Dicke model of 10 + 5 qubits with a diamagnetic term and a direct dipole coupling

Qubits with Pauli matrices X, Y, Z form groups of N = 10 and 5, and Σₛ sums over group s. They couple to an untruncated mode through q = a + a† and yₛ = ΣₛXᵢ/√Nₛ. In units of a's quantum,
H = a†a + 0.5Σ₁Zᵢ + Σ₂Zᵢ + 0.1q² + 0.25qy₁ + 0.3qy₂ − 0.25y₁y₂.
Enclose the ground energy E over all spin sectors, and ⟨q²⟩.

Bounds and percentage ranges are rounded outwards (lower ends down, upper ends up), and product states' energies are rounded up. Gaps and percentage errors come from the printed numbers.

With |A|² = A†A, a†a = |a − a†|²/4 + q²/4 − 1/2, so the commuting coordinates x = (q, y₁, y₂) have the potential xᵀKx/4, with K = [1.4, 0.5, 0.6; 0.5, 0, −0.5; 0.6, −0.5, 0]. The qubits' splittings are Δ = 1, 2. If each group were an oscillator (Holstein–Primakoff), the squared frequencies would be the eigenvalues of diag(1, 1, 2)(K + diag(0, 1, 2)), so z³ − 6.4z² + 9.53z − 2.58 = 0 and z ≈ 0.347, 1.71, 4.34. The unrounded roots estimate E as (Σ√z − 4)/2 − 10 ≈ −10.0095. A product state with ⟨X⟩ = 0, 0, and each mode in its best Gaussian state, gives E ≤ −9.9083. Ritz's method on 2046 permutation-symmetric states about it gives E ≤ −10.0060, a gain of C ≈ 0.0977.

From below, subtract |A|²/4 for one operator A on each mode and each qubit, as if the ground state were a Gaussian in x.
For a: A = (a − a†) + 1.109q + 0.286y₁ + 0.214y₂. Its commutator leaves (1.109 − 1)/2 = 0.0545.
For a qubit of group 1: A = −icY + 1.013(X − y₁/√10) + (0.282q + 0.932y₁ − 0.193y₂)/√10. Its own X has the weight 1.013 + (0.932 − 1.013)/10 = 1.0049, so c = 1/1.0049 ≈ 0.995124 makes the commutator supply 0.5Z. In the sum over the group, Σ(X − y/√N)² = N − y² and its cross terms cancel, so the group costs 10(c² + 1.013²)/4 ≤ 5.0412.
For a qubit of group 2: A = −icY + 1.43(X − y₂/√5) + (0.297q − 0.272y₁ + 1.399y₂)/√5. Its own X has the weight 1.43 + (1.399 − 1.43)/5 = 1.4238, so c = 2/1.4238 ≈ 1.40469, and the cost is 5(c² + 1.43²)/4 ≤ 5.0226.
Let W's rows be the linear forms in x that end each A. What is left of K is
K + diag(0, 1.013², 1.43²) − WᵀW = [0.002386, 0.000786, 0.001597; 0.000786, 0.001765, −0.0008; 0.001597, −0.0008, 0.004654].
That is positive semidefinite, with the nonzero pivots 0.0024, 0.0015, 0.0024, so E ≥ 0.0545 − 5.0412 − 5.0226 = −10.0093.

With more digits, and with parts of W left out:
restriction | lower bound | gap/C | time
no x in the mode's A (adiabatic) | −10.522 | 5.3 | 20 ms
W diagonal | −10.875 | 8.9 | 20 ms
no q in the qubits' A | −10.079 | 0.75 | 20 ms
no y in the mode's A | −10.087 | 0.83 | 20 ms
no restriction | −10.0073 | 0.013 | 20 ms
The oscillator estimate is too low by 2.2% to 3.6% of C.

Re-optimized squares give H + 0.05q² ≥ −9.9572 and H − 0.05q² ≥ −10.0638. Subtracting E ≤ −10.006 and dividing shows 0.976 ≤ ⟨q²⟩ ≤ 1.156 in the ground state, where a's vacuum has 1.

With one thing changed, and C taken afresh in each row:
change | product state's ⟨X⟩ | its energy | oscillator estimate | E | gap/C
mode–qubit couplings × 0.25 | 0, 0 | −9.908392 | −9.934260 | [−9.934075, −9.934006] | 0.0027
× 0.5 | 0, 0 | −9.90839 | −9.94730 | [−9.94695, −9.94680] | 0.0039
× 0.75 | 0, 0 | −9.90839 | −9.97094 | [−9.97012, −9.96973] | 0.0064
× 1.5 | 0.292, 0.27 | −9.916 | unstable | [−10.187, −10.164] | 0.093
× 2 | 0.79, 0.753 | −10.961 | unstable | [−11.227, −11.046] | 2.1
each N × 4 | 0, 0 | −39.90839 | −40.00949 | [−40.00890, −40.00854] | 0.0036
each N × 20 | 0, 0 | −199.908392 | −200.009486 | [−200.009366, −200.009290] | 7.5e-4